Frustrating spins 1 on a triangle of triangles

All 9 sites have spin s = 1. H = Σ J Sᵢ·Sⱼ over 12 bonds:
J = 1 on 1–2, 1–9, 2–3, 3–4, 4–5, 4–6, 7–9, 8–9
J = x on 1–3, 5–6, 6–7, 7–8
As x rises from 0, bound the first point x* at which the ground state's total spin changes.

Bounds are rounded outwards (lower ones down, upper ones up), and the intercepts and slopes of the states' lines are rounded up. Percentages come from the printed bounds.

Write H = A + xB. For x ≤ 0, Lieb–Mattis applies to the sublattices {1,3,5,6,7,8} and {2,4,9}, of spins 6×1 = 6 and 3×1 = 3, so S = 3. Let E be the lowest energy with S = 3, and F that of the other 9 sectors. Certified diagonalization (0.3 s) gives, at x = 0:
S | multiplets | energy ≥ | slope ⟨B⟩ ≤
0 | 232 | −10.023 | 1.035
1 | 603 | −10.226 | 1.589
2 | 750 | −10.453 | 2.463
3 | 672 | −10.671 | 3.677
4 | 468 | −9.064 | 3.649
5 | 258 | −6.748 | 3.619
6 | 111 | −3.743 | 3.820
The 3 sectors left out have energy ≥ −0.418.

Split B into solvable pieces, with S(…) summing spins:
  0.5 S₆·S(5,7) ≥ −0.5×1×(2 + 1) = −1.5; likewise S₇·S(6,8)
  S₁·S₃ ≥ −1×(1 + 1) = −2
  0.5 S₅·S₆ ≥ −0.5×1×(1 + 1) = −1; likewise S₇·S₈
Pairs in several pieces get their full J: 2×0.5 = 1 on 5–6, 6–7 (and pairs equivalent by symmetry). So B ≥ −2×1.5 − 2 − 2×1 = −7. By Weyl, F ≥ −10.453 − 7x while E's state at x = 0 gives E ≤ −10.67 + 3.677x, so x* ≥ 0.217/10.677 ≥ 0.0203.

E and F are concave, so they lie above their chords and below their states' lines ⟨A⟩ + x⟨B⟩. The spin holds while one of E's lines is under F's chords, and has changed once one of F's lines is under E's chords. A coarse scan first finds the spin changed at x = 0.5, so start there.
x = 0.5: E ≥ −8.908 with line −10.538 + 3.263x, and F ≥ −9.897 (S = 1) with line −9.467 − 0.857x.
  −10.67 + 3.677x minus F's chord is −0.217 at 0 and 1.0655 at 0.5, so x* ≥ 0.5×0.217/1.2825 ≥ 0.084.
  S = 2's line from x = 0, −10.452 + 2.463x, minus E's chord is 0.219 at 0 and −0.3125 at 0.5, so x* ≤ 0.5×0.219/0.5315 ≤ 0.21.
x = 0.15: E ≥ −10.124 with line −10.664 + 3.612x, and F ≥ −10.121 (S = 2) with line −10.405 + 1.902x.
  [0, 0.15] is safe: at worst, at 0.15, −10.122 < −10.121.
  −10.664 + 3.612x minus F's chord is −0.0012 at 0.15 and 1.039 at 0.5, so x* ≥ 0.15 + 0.35×0.0012/1.0402 ≥ 0.1504.
  −10.405 + 1.902x minus E's chord is 0.0043 at 0.15 and −0.546 at 0.5, so x* ≤ 0.15 + 0.35×0.0043/0.5503 ≤ 0.1528.
x = 0.154: E ≥ −10.1088 with line −10.6645 + 3.6093x, and F ≥ −10.1127 (S = 2) with line −10.4023 + 1.8814x.
  −10.6645 + 3.6093x minus F's chord is −0.002105 at 0.15 and 0.0040322 at 0.154, so x* ≥ 0.15 + 0.004×0.002105/0.0061372 ≥ 0.1513.
  −10.4023 + 1.8814x minus E's chord is 0.00391 at 0.15 and −0.0037644 at 0.154, so x* ≤ 0.15 + 0.004×0.00391/0.0076744 ≤ 0.1521.
x = 0.1517: E ≥ −10.1171 with line −10.6647 + 3.6105x, and F ≥ −10.117 (S = 2) with line −10.4041 + 1.893x.
  −10.6647 + 3.6105x minus F's chord is −0.002125 at 0.15 and 0.00001285 at 0.1517, so x* ≥ 0.15 + 0.0017×0.002125/0.00213785 ≥ 0.1516.
  −10.4041 + 1.893x minus E's chord is 0.0001681 at 0.1517 and −0.003778 at 0.154, so x* ≤ 0.1517 + 0.0023×0.0001681/0.0039461 ≤ 0.1518.

So 0.1516 ≤ x* ≤ 0.1518. The width is 0.13% of the lower end, and Weyl's bound reached 13% of that end. To first order in x, S = 2 would cross at (−10.453 + 10.671)/(3.677 − 2.463) ≈ 0.180. Classical spins start to cant near 0.140. Further diagonalization finds a ground state with S = 2 at x = 0.153; S = 1 at x = 0.5; S = 0 at x = 1 and 1.5; S = 1 at x = 2, 3, 5 and 10.